A ground-state bootstrap for a spin-½ chain with XXZ, ZXX, XZ, ZX and X terms

Each site n ∈ ℤ has a spin ½, with Pauli matrices Xₙ, Yₙ, Zₙ, and

H = Σₙ [XₙXₙ₊₁Zₙ₊₂ + ZₙXₙ₊₁Xₙ₊₂ − XₙZₙ₊₁ − ZₙXₙ₊₁ − 0.5 Xₙ].

Without a trial state, bound ⟨ZₙXₙ₊₂⟩ and the energy per site, e, in every translation-invariant ground state.

Bounds are rounded outwards (lower ones down, upper ones up). Widths and percentages come from the printed bounds.

A ground state is stationary and no local operator A can lower its energy, so ⟨[H, A]⟩ = 0 and ⟨A†[H, A]⟩ ≥ 0. Here

[H, Xₙ] = 2i(−Xₙ₋₁Yₙ − YₙXₙ₊₁ + Xₙ₋₂Xₙ₋₁Yₙ + YₙXₙ₊₁Xₙ₊₂),
[H, Yₙ] = 2i(−0.5Zₙ + Xₙ₋₁Xₙ − Zₙ₋₁Zₙ + XₙXₙ₊₁ − ZₙZₙ₊₁ − Xₙ₋₂Xₙ₋₁Xₙ + Zₙ₋₂Xₙ₋₁Zₙ + Xₙ₋₁ZₙZₙ₊₁ + Zₙ₋₁ZₙXₙ₊₁ − XₙXₙ₊₁Xₙ₊₂ + ZₙXₙ₊₁Zₙ₊₂),
[H, Zₙ] = 2i(0.5Yₙ + Zₙ₋₁Yₙ + YₙZₙ₊₁ − Zₙ₋₂Xₙ₋₁Yₙ − Xₙ₋₁YₙZₙ₊₁ − Zₙ₋₁YₙXₙ₊₁ − YₙXₙ₊₁Zₙ₊₂).

A semidefinite program over locally translation-invariant density matrices on four spins gives only ⟨ZₙXₙ₊₂⟩ ≥ −1. Each line adds one equation, or the real part of one inequality, rescaled and with its strings translated to the origin. It was picked for its gain and brevity, from up to 12 violated ones tried at that step. Its value at the previous optimum and the program's new bound follow. Any last steps that gained almost nothing are left out.
- A = Y₁ + iZ₁: ⟨X₁ − 4Z₁ + 5X₁Z₂ + 5Z₁X₂ + 2X₁Z₃ + 2Z₁X₃ − 5X₁X₂Z₃ − 5Z₁X₂X₃⟩ ≥ 1 (was −2.00), and now ⟨ZₙXₙ₊₂⟩ ≥ −0.954.
- A = 2X₂ − iY₁Z₂ − 2iZ₁Y₂: ⟨9X₁ + 11X₁Z₂ + 13Z₁X₂ + 4X₁Z₃ + 12Z₁X₃ − 11X₁X₂Z₃ + 4X₁Z₂X₃ − 17Z₁X₂X₃ − 4Z₁X₂X₄ − 4X₁X₃Z₄ − 8Z₁X₃X₄⟩ ≥ 0 (was −3.30), and now ⟨ZₙXₙ₊₂⟩ ≥ −0.935.
- A = Y₁: ⟨Z₁ − 4X₁X₂ + 4Z₁Z₂ + 4X₁X₂X₃ − 2X₁Z₂Z₃ − 4Z₁X₂Z₃ − 2Z₁Z₂X₃⟩ = 0 (was −1.25), and now ⟨ZₙXₙ₊₂⟩ ≥ −0.919.
- A = Z₁Y₂: ⟨2Z₁ − Y₁Y₂ − 2Z₁X₂ + Z₁Z₂ − 2Z₁X₂X₃ − 2Z₁Y₂Y₃ + 2Z₁Z₂Z₃ + 2Z₁X₂X₃X₄ + 2Z₁X₂Y₃Y₄ − 2Z₁Z₂X₃Z₄⟩ = 0 (was −0.43), and now ⟨ZₙXₙ₊₂⟩ ≥ −0.916.

Starting afresh from ⟨ZₙXₙ₊₂⟩ ≤ 1:
- A = X₂ − iY₁Z₂ + 2iZ₁Y₂: ⟨X₁ + 8X₁Z₂ + 12Z₁X₂ − 4X₁Z₃ − 8Z₁X₃ − 8X₁X₂Z₃ + 2X₁Z₂X₃ − 14Z₁X₂X₃ + 4Z₁X₂X₄ + 4X₁X₃Z₄ + 4Z₁X₃X₄⟩ ≥ 0 (was −8.00), and now ⟨ZₙXₙ₊₂⟩ ≤ 0.905.
- A = Y₂ − 2iZ₂ − iX₁Z₂: ⟨2X₁ + 2Z₁ + X₁X₂ + Z₁X₂ − X₁Z₃ − 4Z₁X₃ − 5X₁X₂Z₃ − 6Z₁X₂X₃ − X₁X₃Z₄ − 2X₁X₂X₃Z₄⟩ ≥ −1 (was −1.76), and now ⟨ZₙXₙ₊₂⟩ ≤ 0.895.
- A = 2X₂ − iY₁Z₂ + 2iZ₁Y₂: ⟨X₁ + 11X₁Z₂ + 13Z₁X₂ − 4X₁Z₃ − 12Z₁X₃ − 11X₁X₂Z₃ + 4X₁Z₂X₃ − 17Z₁X₂X₃ + 4Z₁X₂X₄ + 4X₁X₃Z₄ + 8Z₁X₃X₄⟩ ≥ 0 (was −2.38), and now ⟨ZₙXₙ₊₂⟩ ≤ 0.858.

Starting afresh from e ≤ 2.421:
- A = Y₁ + iZ₁Z₂: ⟨7X₁ − 2Z₁ + 8X₁Z₂ − 4Y₁Y₂ + 8Z₁X₂ − 4Z₁Z₃ − 10X₁X₂Z₃ + 4Y₁Y₂X₃ − 10Z₁X₂X₃ + 4Z₁X₂Z₄⟩ ≥ 4 (was −29.30), and now e ≤ 0.402.
- A = Y₁ − Y₂ − 2iZ₁Z₂: ⟨5X₁ + 10X₁Z₂ + 10Z₁X₂ − 14X₁X₂Z₃ + 4X₁Y₂Y₃ + 4X₁Z₂X₃ − 4Y₁Y₂X₃ − 14Z₁X₂X₃ − 4Z₁Z₂Z₃ − 4Z₁X₂Z₄ + 4Z₁X₃Z₄⟩ ≥ 0 (was −15.36), and now e ≤ 0.167.
- A = 2X₂ + iX₁Y₂: ⟨9X₁ + 14X₁Z₂ + 10Z₁X₂ − 8X₁X₃ − 16X₁X₂Z₃ − 12Z₁X₂X₃ + 8X₁X₃X₄⟩ ≥ 8 (was −3.57), and now e ≤ 0.069.

The state may be averaged over complex conjugation and over the Pauli strings that commute with H, which settles many equations. With the remaining ones that fit the window (for single strings A within it), and the inequalities of all A on k adjacent spins, the bounds are as follows. Widths are those of e, relative to the estimate |e| ≈ 1.71297 from the trial state below.

spins | k | equations | ⟨ZₙXₙ₊₂⟩ | e | width / |e| | time
3 | 1 | 1 | −1 to 1 | −2.435 to 0.160 | 151% | 0.06 s
4 | 2 | 5 | −0.815 to 0.677 | −1.813 to −0.470 | 78% | 0.1 s
5 | 3 | 22 | −0.410 to 0.391 | −1.794 to −0.834 | 56% | 2 s
6 | 3 | 94 | −0.343 to 0.341 | −1.731 to −0.872 | 50% | 21 s

A matrix-product state of bond dimension 32 has ⟨ZₙXₙ₊₂⟩ = 0.2145 and proves e ≤ −1.71297. On five spins:

conditions | ⟨ZₙXₙ₊₂⟩
equations only | −0.674 to 0.686
equations, k = 1 | −0.672 to 0.685
equations, k = 2 | −0.583 to 0.517
equations, k = 3 | −0.410 to 0.391
e ≤ −1.71297 only | −0.094 to 0.417
equations, k = 3, e ≤ −1.71297 | 0.003 to 0.323

The interval from commutators, of width 0.801, is 1.6 times wider than the one from the trial energy, of width 0.511. On five spins positivity alone gives e ≥ −1.794, and commutators add nothing to these digits. Without a trial state, the best bounds are −0.343 ≤ ⟨ZₙXₙ₊₂⟩ ≤ 0.341 and −1.731 ≤ e ≤ −0.872. They come from the first table's row for six spins. The programs' certificates are not printed.